OH⁸⁺ at a bond length of 0.15: bounding the electron's mean position along the axis from both sides by a moment bootstrap

An electron moves around two fixed nuclei on the z axis: A, of charge 8, at z = −0.075, and B, of charge 1, at z = 0.075. Its distances are a from A and b from B. E is the ground-state energy. In atomic units, without the constant Coulomb energy between A and B,
  H = −∇²/2 + V, with V = −8/a − 1/b.
Take it as known from a trial state that E ≤ −37.4986. The trial state's other means are not bounds, however. The task is to bound the electron's mean position along the axis in the exact state, without a basis set.

The configurations are |a − b| ≤ 0.15 ≤ a + b. Let c = (a² + b² − 0.0225)/(2ab), the cosine of the angle between the directions to A and B. The lowest state is unique and has no nodes, so it is a function of a and b. With Δ = ∇²,
  |∇a|² = 1, |∇b|² = 1, ∇a·∇b = c, Δa = 2/a, Δb = 2/b.
The quantity to bound is the mean of O = 10a²/3 − 10b²/3. In the trial state, which comes from a large variational calculation, this mean is about −0.065 (computed).

Let ψ be the lowest state, ⟨X⟩ the mean of X with weight |ψ|², and g = ∇ ln ψ. For any function f, ⟨f(H − E)⟩ = 0, which after integrating by parts reads
  ⟨f|g|²/2 + f(V − E) − Δf/4⟩ = 0.
For any vector field Y, integrating by parts gives
  ⟨Y·g + div Y/2⟩ = 0,
where div(h∇v) = ∇h·∇v + hΔv. Here Y and ∇f must stay bounded near the charges, have no jumps, and grow at most like a power, so that no boundary term is left. The bootstrap keeps a few of these identities, forgets that they come from a wave function, and allows any probability distribution of the configuration and of g that satisfies them. The bound is the most extreme mean of any allowed distribution. An identity that this distribution already satisfies can't improve it alone. One that it violates may not either, if other distributions tie with it. To prove a bound, add the identities with multipliers, so that f and Y become sums. Completing the square in g gives
  ⟨f(V − E) − Δf/4 + div Y/2 − |Y|²/(2f)⟩ ≤ 0, provided that f ≥ 0.
As f ≥ 0, this stays true with E raised to −37.4986. Call the function in these brackets U. Then if O + U ≥ C everywhere, ⟨O⟩ ≥ C, and if O − U ≤ C everywhere, ⟨O⟩ ≤ C. “Proved” means that this was verified rigorously for all configurations by Bernstein subdivision. Proved bounds are rounded outwards. Limits are for ε → 0⁺, and a vanishing probability can still add to a mean that is large there. The distributions are rounded, so they meet even the kept identities only to within about 3% of their terms.

Each round scans a list of 26 simple identities for single additions, taking each f with its matching Y. It also looks for groups, by adding all the identities up to some degree and, if they gain, dropping the least useful in turn. It sets aside additions that gain too little, are numerically doubtful, or would bring more than 6 new identities or 14 in all. Of the rest it keeps the one with the largest estimate of ln(old gap/new gap)/(n + 1), even if another has a better bound. Here n is the number of identities added, and the gap is to the trial state's mean of O. Any other additions shown are picked afterwards, and only if their bounds are worse and don't nearly tie. The tests on the distributions also come afterwards, and play no part in the choice.

First the lower bound. Start with (1), (2) and (3):
  (1) f = 1: ⟨|g|²⟩/2 − 8⟨1/a⟩ − ⟨1/b⟩ − E = 0.
  (2) Y = ∇a: ⟨∇a·g⟩ + ⟨1/a⟩ = 0.
  (3) Y = ∇b: ⟨∇b·g⟩ + ⟨1/b⟩ = 0.
No bound is found with these alone, so the search first adds (4), (5) and (6):
  (4) f = b²: ⟨b²|g|²⟩/2 − 3/2 − 8⟨b²/a⟩ − ⟨b⟩ − E⟨b²⟩ = 0.
  (5) Y = b²∇a: ⟨b²∇a·g⟩ + ⟨b²/a⟩ + ⟨bc⟩ = 0.
  (6) Y = b²∇b: ⟨b²∇b·g⟩ + 2⟨b⟩ = 0.
With f = 0.0192 + 0.068b² and Y = (0.15 + 0.8b²)∇a + (0.02 − 0.3b²)∇b, ⟨O⟩ ≥ −0.137 is proved.
The allowed distribution with the smallest ⟨O⟩ is about this one (computed), which no wave function has:
  probability 0.8 at a = 0.101, b = 0.18 (on the side of A), with g = −8.22∇a − 0.48∇b
  probability 0.2 at a = 0.3, b = 0.45 (on the axis, on the side of A), with g = −9.46∇a + 1.2∇b
  probability 0.82ε at a = 0.15 + ε, b = ε (at B), with g = −7.81∇a − ∇b

Round 1. Some of the candidate identities, tested on this distribution with E = −37.4986:
  (7) Y = a∇a: ⟨a∇a·g⟩ + 3/2 = 0.
    Here the left side is −1.18 + 1.50 ≈ 0.32.
  (8) Y = b∇a: ⟨b∇a·g⟩ + ⟨b/a⟩ + ⟨c⟩/2 = 0.
    Here the left side is −1.97 + 1.73 + 0.32 ≈ 0.08.
  (9) f = a: ⟨a|g|²⟩/2 − ⟨1/a⟩/2 − 8 − ⟨a/b⟩ − E⟨a⟩ = 0.
    Here the left side is 4.96 − 4.29 − 8.00 − 0.71 + 5.28 ≈ −2.76.
Adding identities to those kept so far would give (computed):
  (7): ⟨O⟩ ≥ −0.108
  (8): ⟨O⟩ ≥ −0.130
  (9): ⟨O⟩ ≥ −0.100
Keep (9). With f = 0.01027 − 0.016a + 0.122b² and Y = (0.076 + 0.9b²)∇a + (0.008 − 0.08b²)∇b, ⟨O⟩ ≥ −0.102 is proved.
The allowed distribution with the smallest ⟨O⟩ is about this one (computed), which no wave function has:
  probability 0.647 at a = 0.156, b = 0.2 (on the side of A), with g = −8.85∇a − 0.38∇b
  probability 0.22 at a = 0.254, b = 0.404 (on the axis, on the side of A), with g = −8.53∇a + 0.19∇b
  probability 0.079 at a = 0.185, b = 0.035 (on the axis, on the side of B), with g = −10.3∇a − 1.1∇b
  probability 0.054 at a = 0.015, b = 0.135 (between A and B, on the side of A), with g = −7.54∇a − 0.53∇b

Round 2. Some of the candidate identities, tested on this distribution with E = −37.4986:
  (8) as above.
    Here the left side is −2.00 + 1.68 + 0.34 ≈ 0.02.
  (10) f = ab: ⟨ab|g|²⟩/2 − ⟨a/b⟩/2 − ⟨b/a⟩/2 − ⟨a⟩ − 8⟨b⟩ − ⟨c⟩/2 − E⟨ab⟩ = 0.
    Here the left side is 1.66 − 0.53 − 0.84 − 0.17 − 1.83 − 0.34 + 1.63 ≈ −0.42.
  (11) Y = ab∇a: ⟨ab∇a·g⟩ + 3⟨b⟩/2 + ⟨ac⟩/2 = 0.
    Here the left side is −0.379 + 0.343 + 0.069 ≈ 0.033.
  (12) Y = ab∇b: ⟨ab∇b·g⟩ + 3⟨a⟩/2 + ⟨bc⟩/2 = 0.
    Here the left side is −0.321 + 0.258 + 0.086 ≈ 0.023.
  (13) Y = b∇b: ⟨b∇b·g⟩ + 3/2 = 0.
    Here the left side is −1.54 + 1.50 ≈ −0.04.
Adding identities to those kept so far would give (computed):
  (8): no gain (meaning under about 1% of what is left to gain)
  (10), (11) and (12): ⟨O⟩ ≥ −0.074
  (13): no gain
Keep (10), (11) and (12). Leaving one of them out would give, for example (computed):
  (10) and (12) alone: ⟨O⟩ ≥ −0.081
With f = 0.0412 − 0.012a − 0.21ab + 0.259b² and Y = (0.3254 − 1.3ab + 1.32b²)∇a + (0.0241 + 0.07ab + 0.22b²)∇b, ⟨O⟩ ≥ −0.074 is proved.
One more round was tried, but did not end in a better proved bound.

Now the upper bound. Start with (1), (2) and (3).
No bound is found with these alone, so the search first adds (9).
With f = 0.0067 + 0.03a and Y = 0.08∇a + 0.02∇b, ⟨O⟩ ≤ 0.133 is proved.
The allowed distribution with the largest ⟨O⟩ is about this one (computed), which no wave function has:
  probability 0.79 at a = 0.27, b = 0.12 (on the axis, on the side of B), with g = −5.41∇a − 1.4∇b
  probability 0.21 at a = 0.044, b = 0.194 (on the axis, on the side of A), with g = −9.98∇a − 2.5∇b

Round 1. Some of the candidate identities, tested on this distribution with E = −37.4986:
  (7) as above.
    Here the left side is −1.57 + 1.50 ≈ −0.07.
  (8) as above.
    Here the left side is −1.15 + 1.28 + 0.50 ≈ 0.63.
  (4) as above.
    Here the left side is 0.88 − 1.50 − 1.77 − 0.14 + 0.72 ≈ −1.81.
  (5) as above.
    Here the left side is −0.176 + 0.222 + 0.136 ≈ 0.182.
  (6) as above.
    Here the left side is −0.176 + 0.271 ≈ 0.095.
Adding identities to those kept so far would give (computed):
  (7): no gain
  (8): ⟨O⟩ ≤ 0.041
  (4), (5) and (6): ⟨O⟩ ≤ 0.110
Keep (8). With f = 0.023 + 0.0401a and Y = (0.19 + 0.2b)∇a + 0.033∇b, ⟨O⟩ ≤ 0.044 is proved.
The allowed distribution with the largest ⟨O⟩ is about this one (computed), which no wave function has:
  probability 0.82 at a = 0.1, b = 0.188 (on the side of A), with g = −8.43∇a − 1.2∇b
  probability 0.18 at a = 0.228, b = 0.078 (on the axis, on the side of B), with g = −6.4∇a − ∇b
  probability 0.083ε at a = 1/ε + 0.15, b = 1/ε (far away, on the axis, on the side of B), with g = −4.99∇a

Round 2. Some of the candidate identities, tested on this distribution with E = −37.4986:
  (14) Y = a∇b: ⟨a∇b·g⟩ + ⟨a/b⟩ + ⟨c⟩/2 = 0.
    Here the left side is −1.24 + 0.96 + 0.34 ≈ 0.06.
  (15) f = b: ⟨b|g|²⟩/2 − ⟨1/b⟩/2 − 1 − 8⟨b/a⟩ − E⟨b⟩ = 0.
    Here the left side is 8.0 − 3.3 − 1.0 − 12.8 + 9.4 ≈ 0.3.
  (13) as above.
    Here the left side is −1.49 + 1.50 ≈ 0.01.
  (16) f = a²: ⟨a²|g|²⟩/2 − 3/2 − ⟨a²/b⟩ − 8⟨a⟩ − E⟨a²⟩ = 0.
    Here the left side tends to +∞.
  (17) Y = a²∇a: ⟨a²∇a·g⟩ + 2⟨a⟩ = 0.
    Here the left side tends to −∞.
  (18) Y = a²∇b: ⟨a²∇b·g⟩ + ⟨a²/b⟩ + ⟨ac⟩ = 0.
    Here the left side tends to −∞.
  (7) as above.
    Here the left side is −1.47 + 1.50 ≈ 0.03.
Adding identities to those kept so far would give (computed):
  (14): ⟨O⟩ ≤ 0.039
  (13) and (15): ⟨O⟩ ≤ 0.039
  (16), (17) and (18): ⟨O⟩ ≤ −0.039
  (7): no gain
Keep (16), (17) and (18). Leaving one of them out would give, for example (computed):
  (16) and (17) alone: ⟨O⟩ ≤ −0.029
With f = 0.05765 + 0.0136a + 0.043a² and Y = (0.423 + 0.3b − 0.4a²)∇a + (0.0495 + 0.5a²)∇b, ⟨O⟩ ≤ −0.038 is proved.
The allowed distribution with the largest ⟨O⟩ is about this one (computed), which no wave function has:
  probability 0.64 at a = 0.179, b = 0.246 (on the side of A), with g = −7.87∇a − 1.1∇b
  probability 0.26 at a = 0.097, b = 0.143 (on the side of A), with g = −7.78∇a − 0.91∇b
  probability 0.075 at a = 0.52, b = 0.37 (on the axis, on the side of B), with g = −5.58∇a − 2.42∇b
  probability 0.025 at a = 0.012, b = 0.138 (between A and B, on the side of A), with g = −8.03∇a − 0.86∇b
  probability 1.1ε at a = 0.15 + ε, b = ε (at B), with g = −6.83∇a − ∇b

Round 3. Some of the candidate identities, tested on this distribution with E = −37.4986:
  (10) as above.
    Here the left side is 1.66 − 0.46 − 0.80 − 0.18 − 1.81 − 0.31 + 1.73 ≈ −0.17.
  (11) as above.
    Here the left side is −0.391 + 0.339 + 0.068 ≈ 0.016.
  (12) as above.
    Here the left side is −0.333 + 0.269 + 0.080 ≈ 0.016.
  (13) as above.
    Here the left side is −1.47 + 1.50 ≈ 0.03.
  (5) as above.
    Here the left side is −0.467 + 0.331 + 0.159 ≈ 0.023.
  (14) as above.
    Here the left side is −1.23 + 0.91 + 0.31 ≈ −0.01.
Adding identities to those kept so far would give (computed):
  (10), (11) and (12): ⟨O⟩ ≤ −0.0492
  (13): ⟨O⟩ ≤ −0.0392
  (5): ⟨O⟩ ≤ −0.0412
  (14): no gain
Keep (10), (11) and (12). Leaving one of them out would give, for example (computed):
  (10) and (12) alone: ⟨O⟩ ≤ −0.0446
  (10) and (11) alone: ⟨O⟩ ≤ −0.0480
With f = 0.04531 − 0.003a + 0.18a² − 0.16ab and Y = (0.343 + 0.04b + 0.6a² − ab)∇a + (0.033 + 0.2a² + 0.3ab)∇b, ⟨O⟩ ≤ −0.0487 is proved.
The allowed distribution with the largest ⟨O⟩ is about this one (computed), which no wave function has:
  probability 0.556 at a = 0.093, b = 0.165 (on the side of A), with g = −7.69∇a − 0.89∇b
  probability 0.39 at a = 0.303, b = 0.327 (on the side of A), with g = −6.92∇a − 1.8∇b
  probability 0.047 at a = 0.188, b = 0.038 (on the axis, on the side of B), with g = −7.18∇a − 0.84∇b
  probability 0.007 at a = 0.01, b = 0.16 (on the axis, on the side of A), with g = −7.72∇a − 0.74∇b

Round 4. Some of the candidate identities, tested on this distribution with E = −37.4986:
  (6) as above.
    Here the left side is −0.398 + 0.444 ≈ 0.046.
  (15) as above.
    Here the left side is 7.8 − 2.9 − 1.0 − 12.2 + 8.3 ≈ 0.0.
  (13) as above.
    Here the left side is −1.43 + 1.50 ≈ 0.07.
  (14) as above.
    Here the left side is −1.23 + 0.91 + 0.32 ≈ 0.00.
Adding identities to those kept so far would give (computed):
  (6): ⟨O⟩ ≤ −0.0555
  (13) and (15): ⟨O⟩ ≤ −0.0542
  (14): no gain
Keep (6). With f = 0.05845 − 0.011a + 0.27a² − 0.255ab and Y = (0.443 + 0.002b + 1.3a² − 1.7ab)∇a + (0.0355 + 0.4a² − 0.2ab + 0.18b²)∇b, ⟨O⟩ ≤ −0.055 is proved.

Together, −0.074 ≤ ⟨O⟩ ≤ −0.055.